Building a superpotential for a sum of two powers, one function at a time

In the continuum in three dimensions, H = −∇² + V(r) (ħ = 1, mass ½), with V(r) = r − 1/r^(3/2). Bound the lowest level E with ℓ = 0 and with ℓ = 1 by factorizing H. Errors are relative to the kinetic energy.

Bounds are rounded outwards (lower ones down, upper ones up). Errors come from the printed numbers, unless stated otherwise.

For ℓ = 0 and any φ(r), let A = d/dr − 1/r + φ. On reduced radial functions H = A†A + L, where L = V + φ′ + 2φ/r − φ², so E ≥ inf L (Barta), as A†A ≥ 0. If the solution of Au = 0 has a finite norm and energy, it gives the upper bound ⟨L⟩. Maximizing inf L is a convex problem. Of 33 candidate terms, each step adds the one that does best and can be rounded and proved in interval arithmetic, with near ties going to the shorter formula. A few of the others, picked by rank, are compared with it, using unrounded and uncertified optima. The tables give each step's bounds, L at a few radii, and the time to round and prove the lower bound. Errors are measured from the middle of the node count's interval.

1. Alone, 1/√r leaves an error of 47%. Using 1/r^(3/4) instead would make it 2.4 times as large, and using 1/r instead would make it 7.5 times as large. With φ = 1/√r, L = 0.5/r^(3/2) − 1/r + r ≥ −0.13, tightest at r ≈ 0.41. Here u = r exp(−2√r).
2. Adding r e^(−0.2r) removes 93% of the error. That gain would be 99% as large with √r, 65% with e^(−2r) and under 1% with 1/r. With φ = 0.82/√r + 0.754r e^(−0.2r), L = 0.23/r^(3/2) − 0.6724/r + r + 2.262e^(−0.2r) − 1.23656√r e^(−0.2r) − 0.1508r e^(−0.2r) − 0.568516r²e^(−0.4r) ≥ 0.855, tightest at r ≈ 0.35 and 1.7. Here u = r exp(−1.64√r + 18.85e^(−0.2r) + 3.77r e^(−0.2r)).
3. Adding e^(−r) removes 81% of the error. That gain would be 91% as large with 1/(1 + r), 77% with √r and under 1% with 1/r. With φ = 0.667/√r + 0.785r e^(−0.2r) + 0.265e^(−r), L = 0.0005/r^(3/2) − 0.444889/r + r + 2.355e^(−0.2r) − 1.04719√r e^(−0.2r) − 0.157r e^(−0.2r) − 0.616225r²e^(−0.4r) + 0.53e^(−r)/r − 0.35351e^(−r)/√r − 0.265e^(−r) − 0.41605r e^(−1.2r) − 0.070225e^(−2r) ≥ 0.911, tightest at r ≈ 0.36 and 1.4.
4. Adding 1/(1 + r) removes 45% of the error. That gain would be 71% as large with e^(−5r). With φ = 0.6667/√r + 0.9r e^(−0.2r) + 0.88e^(−r) − 0.64/(1 + r), φ′ = −0.33335/r^(3/2) + 0.18(5 − r)e^(−0.2r) − 0.88e^(−r) + 0.64/(1 + r)² and L ≥ 0.9171, tightest at r ≈ 0.48 and 1.9.
5. Adding r e^(−r²) removes 49% of the error. That gain would be 83% as large with r e^(−5r). With φ = 0.67/√r + 0.89r e^(−0.2r) + 0.837e^(−r) − 0.607/(1 + r) + 0.0116r e^(−r²), φ′ = −0.335/r^(3/2) + 0.178(5 − r)e^(−0.2r) − 0.837e^(−r) + 0.607/(1 + r)² + 0.0116(1 − 2r²)e^(−r²) and L ≥ 0.9207, tightest at r ≈ 0.65 and 1.6.

A validated node count gives 0.924467 < E < 0.924468, with a kinetic energy near 2.25.
step | lower | error | upper | error | L(0.1) | L(0.45) | L(0.92) | L(1.6) | L(3) | time
1 | −0.13 | 47% | 2.36 | 64% | 5.91 | −0.12 | 0.40 | 1.22 | 2.76 | 9 ms
2 | 0.855 | 3.1% | 0.9276 | 0.14% | 2.463 | 0.869 | 0.896 | 0.858 | 1.097 | 40 ms
3 | 0.911 | 0.60% | 0.92494 | 0.021% | 1.079 | 0.913 | 0.918 | 0.913 | 1.171 | 90 ms
4 | 0.9171 | 0.33% | 0.92458 | 0.0050% | 0.9393 | 0.9177 | 0.9256 | 0.9202 | 1.040 | 0.1 s
5 | 0.9207 | 0.17% | 0.92462 | 0.0068% | 0.9261 | 0.9219 | 0.9214 | 0.9208 | 1.061 | 0.1 s

Refitting without one term multiplies the final unrounded error by ∞ (1/√r), 26 (r e^(−0.2r)), 4.9 (e^(−r)), 3.5 (1/(1 + r)) and 1.9 (r e^(−r²)). At step 5 the dual optimum (uncertified), the lowest-energy distribution that these terms can't rule out, puts probabilities 0.0513, 0.5759 and 0.3728 at r ≈ 0.130, 0.675 and 1.63. Its ⟨r⟩ ≈ 1.00 and ⟨V⟩ ≈ −1.31 compare with the true 1.00 and −1.33.

For ℓ = 1, L = V + φ′ + 4φ/r − φ².

1. Alone, 1/√r leaves an error of 46%. Using 1/r^(3/4) instead would make it 1.3 times as large, and using 1/r instead would make it 1.6 times as large. With φ = 1.4/√r, L = 3.9/r^(3/2) − 1.96/r + r ≥ 2.3, tightest at r ≈ 1.6. Here u = r² exp(−2.8√r).
2. Adding r/√(25 + r²) removes 98% of the error. That gain would be 96% as large with r/(25 + r²). With φ = 0.4/√r + 2.336r/√(25 + r²), L = 0.4/r^(3/2) − 0.16/r + r + 11.68/√(25 + r²) − 1.8688√r/√(25 + r²) − 5.456896r²/(25 + r²) − 2.336r²/(25 + r²)^(3/2) ≥ 2.92, tightest at r ≈ 1.3 and 2.9. Here u = r² exp(−0.8√r − 2.336√(25 + r²)).
3. Adding r e^(−r) removes 66% of the error. That gain would be 89% as large with r/(1 + r²). With φ = 0.292/√r + 2.38r/√(25 + r²) + 0.189r e^(−r), L = 0.022/r^(3/2) − 0.085264/r + r + 11.9/√(25 + r²) − 1.38992√r/√(25 + r²) − 5.6644r²/(25 + r²) − 2.38r²/(25 + r²)^(3/2) + 0.945e^(−r) − 0.110376√r e^(−r) − 0.189r e^(−r) − 0.89964r²e^(−r)/√(25 + r²) − 0.035721r²e^(−2r) ≥ 2.9293, tightest at r ≈ 1.2 and 2.4.

A validated node count gives 2.934152 < E < 2.934153, with a kinetic energy near 1.37.
step | lower | error | upper | error | L(0.5) | L(1.3) | L(2) | L(2.8) | L(4) | time
1 | 2.3 | 46% | 4.02 | 79% | 7.61 | 2.42 | 2.40 | 2.93 | 4.00 | 7 ms
2 | 2.92 | 1.0% | 2.93452 | 0.027% | 3.314 | 2.921 | 2.927 | 2.921 | 2.979 | 30 ms
3 | 2.9293 | 0.35% | 2.93434 | 0.014% | 2.9416 | 2.9297 | 2.9302 | 2.9317 | 3.0083 | 60 ms

At step 2 the dual optimum (uncertified), the lowest-energy distribution that these terms can't rule out, puts probabilities 0.543 and 0.457 at r ≈ 1.27 and 2.90. Its ⟨r⟩ ≈ 2.01 and ⟨V⟩ ≈ 1.54 compare with the true 2.03 and 1.57.

These factorizations alone put the excitation energy between 2.0047 and 2.0137.